Lower bounds from spin-reflection positivity for a pentagonal prism in the attractive Hubbard model

The 10 sites have one orbital each, and the 15 bonds are 1–2–3–4–5, 6–7–8–9–10, 1–5, 1–6, 2–7, 3–8, 4–9, 5–10 and 6–10. The Hamiltonian is H = −t Σ hᵢⱼ + U Σ nᵢ↑nᵢ↓, where hᵢⱼ = Σσ (c†ᵢσ cⱼσ + h.c.) hops along a bond. Here t = 1 and U = −6, so energies are in units of t.

E(N) is the lowest energy of this finite lattice model with N electrons. We certify E(4) and its even neighbours.

Bounds are rounded outwards (lower ones down, upper ones up), unless marked ≈. Differences and percentages come from the printed numbers, and errors marked < are rounded up.

Every multiplet of 4 electrons has a state with two of each spin. Its amplitudes form a 45×45 matrix W, indexed by the up and down occupations a and b. H acts as L(W) = TW + WT + D∘W, where T is the one-body operator for two spinless fermions, ∘ multiplies entries and D(a, b) = −6a·b. So D is minus a Gram matrix.

Replacing a Hermitian W by |W| can't raise that term and changes no other, so some lowest state has W₀ ⪰ 0 (Lieb). If W ≻ 0 and L(W) ⪰ eW, then E(4) tr(W₀W) = tr(W₀L(W)) ≥ e tr(W₀W). This matrix form of Barta's bound needs only 45×45 factorizations for 2,025 amplitudes. The one-electron levels are −3, −1.618 (twice), −1, 0.382 (twice), 0.618 (twice) and 2.618 (twice). W = 1 has L(W) = 2T − 12, so the lowest two give e ≈ 2×(−4.618) − 12 = −21.236. The best determinant found gives −14.14082 and a converged Lanczos vector −15.51947. Errors below are measured from the latter, as shares of the correlation energy between the two, 1.37865.

The matrix exp(−βT) is a number-projected BCS state, and multiplying its entries by exp(−gD), a Gutzwiller factor, keeps it positive. With tr W² = 1 and δ = 10⁻⁷ added to the diagonal, the largest e and the Rayleigh quotient bracket E(4) (a dash is below −100):

β | g = 0 | g = 0.05 | g = 0.1 | g = 0.2 | g = 0.3
0.15 | [−18.1, −14.3] | [−18.7, −13.9] | [−19.3, −13.5] | [−20.1, −12.8] | [−20.6, −12.5]
0.3 | [−19.6, −15.22] | [−17.0, −14.98] | [−17.8, −14.54] | [−19.0, −13.6] | [−19.9, −12.9]
0.4 | [−33, −15.22] | [−16.18, −15.28] | [−17.0, −14.97] | [−18.5, −14.0] | [−19.5, −13.2]
0.7 | [–, −14.4] | [−27, −15.21] | [−16.22, −15.441] | [−17.2, −14.77] | [−18.6, −13.7]
1.5 | [–, −12.9] | [−38, −14.2] | [−23.2, −15.06] | [−17.5, −15.22] | [−17.7, −14.3]
3 | [–, −12.4] | [−47, −13.7] | [−28, −14.71] | [−19.4, −15.20] | [−19.3, −14.4]

The best lower bound here, at β = 0.4 and g = 0.05, errs by 48%, and the best upper bound, at β = 0.7 and g = 0.1, by 5.7%. Lanczos vectors grown from W = 1 needn't be positive, so δ is tuned for their lower bounds.

steps | least eigenvalue of W | δ | E(4) ≥ | error | E(4) ≤ | error
4 | 0.01 | 0.03 | −16.24 | 52% | −15.355 | 12%
8 | 0.02 | 0.01 | −15.83 | 23% | −15.5142 | 0.38%
12 | 0.02 | 0.003 | −15.573 | 3.9% | −15.51927 | 0.015%
16 | 0.02 | 10⁻⁴ | −15.5245 | 0.36% | −15.51947 | <0.0008%

After 35 Lanczos steps, W's eigenvalues begin 0.498, 0.498, 0.329, 0.210 and 0.210. With δ = 10⁻⁷ it proves −15.51948 ≤ E(4) ≤ −15.51947, in <0.01 s. Other sectors go the same way.

N | size of W | free electrons | E(N) ≥ | E(N) ≤ | E(N) − E(N − 2)
2 | 10 | −6.000 | −8.0373 | −8.0372 | –
4 | 45 | −9.236 | −15.5195 | −15.5194 | [−7.4823, −7.4821]
6 | 120 | −12.472 | −22.5682 | −22.5681 | [−7.0488, −7.0486]
8 | 210 | −14.472 | −29.2376 | −29.2375 | [−6.6695, −6.6693]

So at N = 4 the next pair costs 0.4333 to 0.4337 more than the last, against 0.000 for free electrons.